Spectral gap of wires joined as a complete graph K₅

The wires are AB, AC, AD, AE, BC, BD, CE, DE of length 1; BE, CD of length 4. The Hamiltonian is −d²/dx², with ψ continuous and outgoing slopes that add up to zero at each vertex, so λ₁ = 0. Bound the gap λ₂. Does an extra wire raise it or lower it?

Bounds are rounded outwards (lower ones down, upper ones up). Percentages and ratios come from the printed bounds.

The closed walk AEDCEBDACBA uses every wire once, so the graph can be cut open into a ring of length 16: λ₂ ≥ π²/64 ≥ 0.154.

From above, take ψ linear on each wire, with A = 0, B = 1, C = −1, D = −1, E = 1.

wire | ℓ | ∫ψ′² | ∫ψ | ∫ψ²
AB | 1 | 1 | 1/2 | 1/3
AC | 1 | 1 | −1/2 | 1/3
AD | 1 | 1 | −1/2 | 1/3
AE | 1 | 1 | 1/2 | 1/3
BC | 1 | 4 | 0 | 1/3
BD | 1 | 4 | 0 | 1/3
BE | 4 | 0 | 4 | 4
CD | 4 | 0 | −4 | 4
CE | 1 | 4 | 0 | 1/3
DE | 1 | 4 | 0 | 1/3
all | 16 | 20 | 0 | 32/3

Its mean is zero, so λ₂ ≤ 20/(32/3) = 15/8 ≤ 1.875.

On all such functions, ∫ψ′² − 1.8∫ψ² has the diagonal (1.6, −0.95, −0.95, −0.95, −0.95) and the off-diagonals −1.3 for ℓ = 1 and −1.45 for ℓ = 4. Of its pivots 1.60, −2.01, 0.761, 0.672, 0.450, one is negative, so these functions' gap exceeds 1.8. The rest of a general ψ vanishes at the vertices, adds its energy without a cross term, and costs at least π²/16. By Cauchy–Schwarz, 1/λ₂ ≤ 1/1.8 + 16/π², so λ₂ ≥ 0.4594. Dividing the wires into equal elements, the same two arguments give:

length | nodes | lower | upper | width/upper | time
1 | 11 | 0.498 | 0.526 | 5.3% | 1 ms
1/2 | 27 | 0.5026 | 0.5091 | 1.3% | 1 ms
1/4 | 59 | 0.5034 | 0.5051 | 0.34% | 4 ms
1/8 | 123 | 0.50370 | 0.50411 | 0.081% | 8 ms

On a wire of length ℓ, a solution of energy k² is fixed by its end values, which allows an exact count. The number of levels below k² is Σ⌊kℓ/π⌋ plus the number of negative Gaussian pivots of the vertex matrix with diagonal Σ cot kℓ and off-diagonals −1/sin kℓ.

Here every kℓ is below π, so only the pivots count.

k | pivots, A to E | count
0.70977 | 4.66, −0.218, 18.9, 6.58, 0.00080 | 1
0.70978 | 4.66, −0.219, 18.8, 6.58, −0.0032 | 2

The count alone gives 0.503773 ≤ λ₂ ≤ 0.503788, and its lower bound is 3.3 times the first one.

An extra wire adds both a connection and some length. The same count is repeated for five of the ten pairs of vertices, starting where the trial ψ differs most.

added | ℓ | trial ψ at its vertices | new λ₂ ≥ | new λ₂ ≤ | change of midpoint
BC | 1 | 1, −1 | 0.51634 | 0.51635 | +2.5%
BC | 3 | 1, −1 | 0.50734 | 0.50735 | +0.71%
BC | 8 | 1, −1 | 0.18916 | 0.18917 | −62%
CE | 1 | −1, 1 | 0.51634 | 0.51635 | +2.5%
CE | 3 | −1, 1 | 0.50734 | 0.50735 | +0.71%
CE | 8 | −1, 1 | 0.18916 | 0.18917 | −62%
AB | 1 | 0, 1 | 0.50625 | 0.50626 | +0.49%
AB | 3 | 0, 1 | 0.50067 | 0.50068 | −0.62%
AB | 8 | 0, 1 | 0.18729 | 0.18730 | −63%
AD | 1 | 0, −1 | 0.50625 | 0.50626 | +0.49%
AD | 3 | 0, −1 | 0.50067 | 0.50068 | −0.62%
AD | 8 | 0, −1 | 0.18729 | 0.18730 | −63%
BE | 1 | 1, 1 | 0.50112 | 0.50113 | −0.53%
BE | 3 | 1, 1 | 0.49147 | 0.49148 | −2.4%
BE | 8 | 1, 1 | 0.19235 | 0.19236 | −62%

Among these, the largest rise is 2.5%, for BC of length 1 or CE of length 1, and the largest fall is 63%, for AB of length 8 or AD of length 8.